A particle in a convex hexagon

The vertices are A(0, 0), B(2, 0), C(5, 1), D(4, 2), E(2, 3) and F(1, 2). Bound the lowest eigenvalue λ of the continuum −∇² with hard walls.

Bounds are rounded outwards (lower ones down, upper ones up), and mean energies are rounded up. Gaps and errors come from the printed bounds.

Each side has a linear function d that vanishes on it, and a point's distance from it is d/|∇d|.

side | function | length | value at (5/2, 3/2) | length/distance
AB | d₁ = y | 2 | 3/2 | 4/3
BC | d₂ = 3y + 2 − x | √10 | 4 | 5/2
CD | d₃ = 6 − x − y | √2 | 2 | 1
DE | d₄ = 8 − x − 2y | √5 | 5/2 | 2
EF | d₅ = x + 1 − y | √2 | 2 | 1
FA | d₆ = 2x − y | √5 | 7/2 | 10/7

The area is S = 8.5, the perimeter P = 12.463, and the last column adds up to Q = 9.2619. As 3d₂ + 2d₄ + 5d₅ = 27, the inradius is R ≤ 27/(3√10 + 2√5 + 5√2) ≤ 1.284. With j = 2.4048255… the first zero of J₀, the classical inequalities for convex regions give:

name | inequality | bound
Hersch | λ ≥ (π/2R)² | 1.496
Makai | λ ≥ (πP/4S)² | 1.326
Faber–Krahn | λ ≥ πj²/S | 2.137
Pólya–Szegő | λ ≤ j²Q/2S | 3.151
Pólya | λ ≤ (πP/2S)² | 5.305

Next, |∇ψ|² = (1/13)(2∂xψ − 3∂yψ)² + (1/13)(3∂xψ + 2∂yψ)². The longest chords in these directions are (9/11)×(2, −3) (between E and (40/11, 6/11)) and (8/7)×(3, 2) (between A and (24/7, 16/7)). On a chord t×v, the squared derivative along v costs at least π²/t², so λ ≥ π²(121/1053 + 49/832) ≥ 1.715.

Barta's bound is the infimum of −∇²φ/φ for a positive φ. With φ = d₂ d₃^0.1 d₄^0.9 d₆ that ratio is

0.18/d₃² + 0.45/d₄² + 0.4/(d₂d₃) + 9/(d₂d₄) + 10/(d₂d₆) − 0.54/(d₃d₄) + 0.2/(d₃d₆).

Exact Bernstein coefficients on 11 triangles show it to be at least 1.59. At (2.1, 1.7), where d = (1.7, 5, 2.2, 2.5, 1.4, 2.5), it is 1.604. This bound is below Faber–Krahn's.

Crouzeix–Raviart elements prove λ₂ ≥ 5.21, so Temple's bound is mean − variance/(5.21 − mean). The trial states are d₁d₂d₃d₄d₅d₆ times a polynomial. The mean energy and variance below belong to the polynomial that is best for Temple, and Rayleigh's upper bound has its own.

degree | terms | mean | variance | Temple | Rayleigh | gap/Rayleigh | time
0 | 1 | 2.943 | 7.69 | no bound | 2.943 | – | 6 ms
1 | 3 | 2.846 | 6.86 | no bound | 2.826 | – | 7 ms
2 | 6 | 2.774 | 5.224 | 0.629 | 2.689 | 77% | 9 ms
4 | 15 | 2.847 | 4.12 | 1.103 | 2.633 | 58% | 20 ms
6 | 28 | 2.916 | 3.29 | 1.481 | 2.614 | 43% | 40 ms
8 | 45 | 2.928 | 2.7932 | 1.703 | 2.6068 | 35% | 70 ms

Lehmann–Goerisch with 806 quintic finite-element functions gives 2.599742 ≤ λ ≤ 2.599744. Measured from the latter, Temple's error at degree 8 is about 130 times Rayleigh's. At F, with 161.6°, ψ grows as r^1.11, but these polynomials as r².